Rydberg blockade on a 17-site fragment of the simple cubic lattice, at detuning Δ = 1.5

Among 17 atoms, the blockaded pairs are 1–2, 1–7, 2–3, 2–8, 3–9, 4–5, 4–7, 4–13, 5–6, 5–8, 6–9, 6–14, 7–8, 7–10, 7–15, 8–9, 8–11, 8–16, 9–12, 9–17, 10–11, 11–12, 13–15, 14–17, 15–16, 16–17. No such pair may be doubly excited. In units of half the Rabi frequency, H = −Σ σˣᵢ − Δk on the allowed configurations, where k counts excited atoms and Δ = 1.5. Bound the lowest energy E₀.

Bounds, including those on Hψ/ψ, ⟨k⟩ and the cliques' levels, are rounded outwards (lower ones down, upper ones up). Widths come from the printed bounds.

Keeping the blockade only inside the cliques {1}, {2,3}, {4,13}, {5,6}, {7,8}, {9,12}, {10,11}, {14,17}, {15,16} enlarges the space, which can only lower the energy. Each clique is then a superatom whose drive grows as √size, with lowest level −(1.5 + √(2.25 + 4×2))/2 > −2.351 and −(1.5 + √(2.25 + 4×1))/2 = −2, so E₀ ≥ −8×2.351 − 2 = −20.808.

Off-diagonal elements are ≤ 0, so E₀ ≥ min Hψ/ψ for any ψ > 0 (Barta). The N(k) configurations with k excitations leave at most F(k) atoms free to be excited. Take ψ = 1.22ᵏ. Then Hψ/ψ (last column) is lowest for an excited set that leaves the most free:
k | N | such a set | its free atoms | F | −k/1.22 − 1.5k − 1.22F ≥
0 | 1 | {} | {1…17} | 17 | −20.74
1 | 17 | {1} | {3,4,5,6,8…17} | 14 | −19.4
2 | 110 | {1,3} | {4,5,6,8,10…17} | 12 | −19.28
3 | 355 | {1,3,10} | {4,5,6,8,12…17} | 10 | −19.16
4 | 622 | {1,3,10,12} | {4,5,6,8,13…17} | 9 | −20.26
5 | 598 | {1,3,4,10,12} | {6,8,14,15,16,17} | 6 | −18.92
6 | 307 | {1,3,4,6,10,12} | {8,15,16,17} | 4 | −18.8
7 | 83 | {1,3,4,8,10,12,15} | {6,14,17} | 3 | −19.9
8 | 13 | {1,3,4,6,8,10,12,15} | {17} | 1 | −19.78
9 | 1 | {1,3,4,6,8,10,12,15,17} | {} | 0 | −20.88
So this ψ gives E₀ ≥ −20.88. From above, ψ = 2.7ᵏ weights the rows by N×7.29ᵏ, mostly k = 5 (3.9%), k = 6 (14.7%), k = 7 (29.0%), k = 8 (33.1%) and k = 9 (18.6%). The unrounded weights give ⟨k⟩ ≥ 7.458, so E₀ ≤ −(1.5 + 2/2.7)⟨k⟩ ≤ −16.71.

Now let ψ be any function of k. Barta gives E₀ ≥ −19.46 if every ratio r(k) = ψ(k+1)/ψ(k) has F(k)r(k) ≤ 19.46 − 1.5k − k/r(k−1). Rounding each down:
  r(0) = 19.46/17 → 1.144
  r(1) = (19.46 − 1.5 − 1/1.144)/14 → 1.22
  r(2) = (19.46 − 3 − 2/1.22)/12 → 1.235
  r(3) = (19.46 − 4.5 − 3/1.235)/10 → 1.253
  r(4) = (19.46 − 6 − 4/1.253)/9 → 1.14
  r(5) = (19.46 − 7.5 − 5/1.14)/6 → 1.262
  r(6) = (19.46 − 9 − 6/1.262)/4 → 1.426
  r(7) = (19.46 − 10.5 − 7/1.426)/3 → 1.35
  r(8) = (19.46 − 12 − 8/1.35)/1 → 1.534
and finally 19.46 − 13.5 − 9/1.534 ≈ 0.093 ≥ 0. This is a tridiagonal eigenproblem with squared off-diagonals (k+1)F(k) = 17, 28, 36, 40, 45, 36, 28, 24, 9. Rayleigh's upper bound replaces F(k) by its mean (k+1)N(k+1)/N(k), giving 17, 2²×110/17 ≈ 25.9, 3²×355/110 ≈ 29.0, 4²×622/355 ≈ 28.0, 5²×598/622 ≈ 24.0, 6²×307/598 ≈ 18.5, 7²×83/307 ≈ 13.2, 8²×13/83 ≈ 10.0, 9²×1/13 ≈ 6.23.

Or each excited atom brings its own factor:
atoms | neighbours | factor | true occupation ≈
1, 3, 10, 12 | 1: {2,7} | 1.36 | 0.80
13, 14 | 13: {4,15} | 0.99 | 0.01
2, 11 | 2: {1,3,8} | 0.99 | 0.001
4, 6, 15, 17 | 4: {5,7,13} | 1.36 | 0.78
5, 16 | 5: {4,6,8} | 0.99 | 0.001
7, 9 | 7: {1,4,8,10,15} | 0.99 | <0.0001
8 | 8: {2,5,7,9,11,16} | 1.36 | 0.79
Of the 2107 configurations, none is worse than the first of these three:
  none excited, all free: −9×1.36 − 8×0.99 ≥ −20.160
  {1,3,4,6,8,10,12,15,17} excited, none free: −13.5 − 9/1.36 ≥ −20.118
  {2,5,7,9,11,13,14,16} excited, none free: −12 − 8/0.99 ≥ −20.081
So E₀ ≥ −20.160, against −20.88 with one factor.

Barta's and Rayleigh's bounds, each optimized separately, with parameters counted after symmetry and widths relative to the 4.5442 that driving provably gains below −13.5:
  ψ(k), from the two tridiagonal eigenvalues (9 parameters): [−19.4539, −16.7663], 59%
  a factor per excited atom (7 parameters): [−20.1194, −18.0418], 46%
  × a function of k (15 parameters): [−18.9598, −18.0421], 20%
  × a factor per free atom (22 parameters, 0.3 s): [−18.1008, −18.0441], 1.2%
  × second-neighbour pair factors (35 parameters, 0.3 s): [−18.0704, −18.0442], 0.58%
  eigenvector (all 2107 configurations): [−18.0443, −18.0442]

Elsewhere ψ(k) gives [−3.70, −3.53] at Δ = −4, [−11.54, −9.43] at Δ = 0, [−22.86, −20.60] at Δ = 2 and [−180.46, −180.31] at Δ = 20. For large Δ the ends approach −9Δ − 9/Δ and −9Δ − 6.23/Δ.